Ground-state bootstrap of a Kerr oscillator and one linear mode with one-photon driving

Bosonic modes a and b have, with no cut-off on the number of quanta,
  H = a†²a² + 4b†b − 0.5(b† + b) + (a†b + b†a).
Bound its lowest eigenvalue E₀ on both sides.

Bounds, including derived ones, are rounded outwards (lower ones down, upper ones up). Widths and growth factors come from the printed numbers, and keep two significant digits.

Means are taken in a ground state, averaged over complex conjugation, so they are real. The equations of motion are
  [a, H] = 2a†a² + b
  [b, H] = a + 4b − 0.5
Stationarity, ⟨[O, H]⟩ = 0, gives
  O = a: 2⟨a†a²⟩ + ⟨b⟩ = 0
  O = b: ⟨a⟩ + 4⟨b⟩ − 0.5 = 0
  O = a²: 4⟨a†a³⟩ + 2⟨a²⟩ + 2⟨ab⟩ = 0
  O = a†b: −2⟨a†b†a²⟩ + ⟨a†a⟩ + 4⟨b†a⟩ − ⟨b†b⟩ − 0.5⟨a⟩ = 0
  O = ab: 2⟨a†a²b⟩ + ⟨a²⟩ + 4⟨ab⟩ + ⟨b²⟩ − 0.5⟨a⟩ = 0
No operator lowers the ground energy, so ⟨O†[H, O]⟩ ≥ 0:
  O = a: −2⟨a†²a²⟩ − ⟨b†a⟩ ≥ 0
  O = a†: 2⟨a†²a²⟩ + 4⟨a†a⟩ + ⟨b†a⟩ ≥ 0
  O = b: −⟨b†a⟩ − 4⟨b†b⟩ + 0.5⟨b⟩ ≥ 0
  O = b†: ⟨b†a⟩ + 4⟨b†b⟩ − 0.5⟨b⟩ + 4 ≥ 0
  O = a†a: −⟨b†a⟩ ≥ 0
  O = a†b: 2⟨a†²b†a²b⟩ − ⟨a†b†a²⟩ + ⟨b†²ab⟩ + 0.5⟨a†ab⟩ − ⟨b†a⟩ − 4⟨b†b⟩ + 0.5⟨b⟩ ≥ 0

For a short certificate, H equals −0.38 + v†Gv, where the positive pivots of G's Gaussian elimination show that it is a sum of squares:
  v = (a², b, a†a, b†, a, a†, 1), G = [0.7031, 0, 0, 0, 0.0982, 0, 0.0065; 0, 3.997348, −0.0261, 0, 0.9979, 0.01012, −0.473; 0, −0.0261, 0.2969, 0.0261, −0.12151, 0.02331, −0.3035; 0, 0, 0.0261, 0.002652, −0.01012, 0.0021, −0.027; 0.0982, 0.9979, −0.12151, −0.01012, 0.308006, −0.0065, 0.0019; 0, 0.01012, 0.02331, 0.0021, −0.0065, 0.002094, −0.02521; 0.0065, −0.473, −0.3035, −0.027, 0.0019, −0.02521, 0.375254], pivots ≈ 0.70, 4.0, 0.30, 3.6×10⁻⁴, 6.1×10⁻⁴, 2.2×10⁻⁴, 0.0023
So E₀ ≥ −0.38.

By themselves, squares O†O with O above weight 2 add nothing, since their leading terms can't cancel. They count in the rows that impose both ⟨O†O⟩ ≥ 0 and ⟨O†[H, O]⟩ ≥ 0. The weights are 1 for a and 2 for b. The table has the least and greatest ⟨H⟩ that the constraints allow, for all O up to a weight, from exactly checked semidefinite duals. The width between them is relative to 0.179, the best upper bound's gain over the best coherent state, whose energy is about −0.187.

constraints | free moments | lower | upper | width | seconds
squares only | 16 | −0.377 | none | — | 0.02
both, weight 2 | 14 | −0.377 | −0.093 | 1.6 | 0.04
both, weight 3 | 33 | −0.365973210 | −0.3659712 | 1.1×10⁻⁵ | 0.1
both, weight 4 | 60 | −0.365973199 | −0.365973198 | 5.6×10⁻⁹ | 0.7

A trial state with 30 oscillator states a mode gives E₀ ≤ −0.365973198. With constraints left out at weight 3, each bound's distance from the opposite end of the best interval, [−0.365973199, −0.365973198], grows by the factor in brackets:

restriction | lower | upper
O above weight 2 only annihilates | −0.377 (×9.2×10⁵) | −0.101 (×1.3×10⁵)
O above weight 2 has at most one creation operator | −0.365973283 (×7.1) | −0.365938 (×18)
no O above weight 2 mixes modes | −0.36684 (×72000) | −0.187 (×90000)
⟨O†[H, O]⟩ ≥ 0 only to weight 2, stationarity kept | −0.36684 (×72000) | −0.133 (×1.2×10⁵)
⟨O†O⟩ only to weight 2 | −0.3741 (×6.8×10⁵) | −0.316 (×25000)

With ⟨H⟩ at most the trial state's energy, the constraints bound other means, beside uncertified values.

mean of | certified at weight 3 | an optimum with squares only
a†a | [0.82742, 0.82743] | 0.87
b†b | [0.09016, 0.09017] | 0.097
a†²a² | [0.01752, 0.01753] | 0.016
a† + a | [−0.92130, −0.92129] | −0.89
a†² + a² | [0.11628, 0.11630] | 0.11
a†b + b†a | [−0.50400, −0.50399] | −0.54
a†b† + ab | [−0.15060, −0.15059] | −0.15
a†b†ab | [0.02336, 0.02337] | not fixed

The best coherent state, rounded to a = −0.5 and b = 0.2, gives E₀ ≤ −0.177. On the Fock states |0, 0⟩, |0, 1⟩, |1, 0⟩, |1, 1⟩, |2, 0⟩,
  H = [0, −0.5, 0, 0, 0; −0.5, 4, 1, 0, 0; 0, 1, 0, −0.5, 0; 0, 0, −0.5, 4, √2; 0, 0, 0, √2, 2],
and the vector (−0.4, −0.28, 1, 0.14, −0.09) gives E₀ ≤ −0.347. The ratio ⟨a†²a²⟩/⟨a†a⟩² is in [0.0255, 0.0257], so the number distribution is narrower than Poisson's. The covariance of a†a and b†b is negative, in [−0.05125, −0.05123].